A particle in a heptomino

A · · ·
B · C D
E F G ·

A to G are unit squares. Bound the lowest eigenvalue λ of the continuum −∇² in the lettered region, with ψ = 0 on its walls. Then bound the probabilities of some well-occupied squares.

Bounds, including those on probabilities, are rounded outwards (lower ones down, upper ones up). Gaps and the probabilities' ranges come from the printed bounds.

Enlarging the region lowers λ, so the enclosing 4×3 box gives λ ≥ π²(1/16 + 1/9) ≥ 1.713. Rounding it into a disc of the same area 7 also lowers it (Faber–Krahn), so λ ≥ 2.4048²π/7 ≥ 2.595. Along a wall-to-wall chord of length ℓ, the kinetic energy is at least π²/ℓ² per unit probability. Summed over the axis-parallel chords through a point, 1/ℓ² is 1/9 + 1/9 = 2/9 in E; 1/9 + 1/4 = 13/36 in G; 1/4 + 1/4 = 1/2 in C; 1/9 + 1 = 10/9 in A, B and F; 1/4 + 1 = 5/4 in D. So λ ≥ 2π²/9 ≥ 2.193.

The inscribed 1×3 rectangle ABE gives λ ≤ 10π²/9 ≤ 10.97. A better trial state mixes the normalized ground states of four rectangles, each extended by zero: u₁ on ABE (1×3, level 10.97), u₂ on EFG (3×1, level 10.97), u₃ on CD (2×1, level 12.34) and u₄ on CG (1×2, level 12.34). Where they overlap, (∫uᵢuⱼ, ∫∇uᵢ·∇uⱼ) is (0.128, 0.282) for u₁u₂; (0.214, 0.767) for u₂u₄; (0.360, 1.78) for u₃u₄. These are rounded to the safe side, and ψ = 6u₁ + 10u₂ + 4u₃ + 7u₄ has ∫ψ² ≥ 266.48 and ∫|∇ψ|² ≤ 2534.92, so λ ≤ 9.513.

Hersch's method gives each shared edge its own number p, and adds p∫ψ² over that edge to the energy on one side and −p∫ψ² on the other, which changes nothing in total. Each square then separates into intervals with these Robin coefficients at their ends (∞ at walls), and λ is at least the lowest square's level. The table gives each interval's two coefficients and its ground state, with rounded constants and coordinates measured within the square, and adds up the exact levels, each rounded down.

square | x ends: ground state | y ends: ground state | level ≥
A | (∞, ∞): sin(πx) | (−1.7, ∞): sinh(1.55(1−y)) | 9.86 − 2.42 = 7.44
B | (∞, ∞): sin(πx) | (−1.6, 1.7): sinh(1.60(1−y) + 1.7) | 9.86 − 2.55 = 7.31
C | (∞, 1.7): sin(2.22x) | (−0.1, ∞): sin(1.50(1−y)) | 4.94 + 2.26 = 7.20
D | (−1.7, ∞): sinh(1.55(1−x)) | (∞, ∞): sin(πy) | −2.42 + 9.86 = 7.44
E | (∞, 0): sin(πx/2) | (∞, 1.6): sin(2.20y) | 2.46 + 4.83 = 7.29
F | (0, −1.5): cosh(1.62x) | (∞, ∞): sin(πy) | −2.64 + 9.86 = 7.22
G | (1.5, ∞): sin(2.17(1−x)) | (∞, 0.1): sin(1.63y) | 4.72 + 2.66 = 7.38

Hence λ ≥ 7.20, set by C. Subdividing tightens this. Each row below uses the optimal p on its grid for the lower bound, and Rayleigh–Ritz with piecewise biquadratic functions for the upper one. Graded parts grow as 1:3:5:… from both ends.

parts per side | numbers p | functions | lower | upper | gap/upper | time
1 | 6 | 13 | 7.30 | 8.78 | 17% | 4 ms
2 equal | 40 | 81 | 7.81 | 8.63 | 9.5% | 10 ms
4 equal | 192 | 385 | 8.18 | 8.56 | 4.4% | 20 ms
8 equal | 832 | 1665 | 8.36 | 8.53 | 2.0% | 70 ms
8 graded | 832 | 1665 | 8.429 | 8.513 | 0.99% | 80 ms
16 graded | 3456 | 6913 | 8.486 | 8.510 | 0.28% | 0.5 s

The certificate's 7.20 closes 78% of the gap between Faber–Krahn's 2.595 and the upper bound 8.510.

Add a potential ±v where the ground state has probability P. As a trial state it gives λ(±v) ≤ λ ± vP, so with λ ≤ 8.510, Hersch's lower bounds on λ(+v) and λ(−v) confine P.

place | v | λ(+v) ≥ | λ(−v) ≥ | proved range of P | best trial state
G | 1 | 8.789 | 8.062 | 27.9% to 44.8% | 36.5%
C | 1 | 8.724 | 8.098 | 21.4% to 41.2% | 31.2%
F | 1 | 8.608 | 8.271 | 9.8% to 23.9% | 16.6%
E | 2 | 8.538 | 7.978 | 1.4% to 26.6% | 7.3%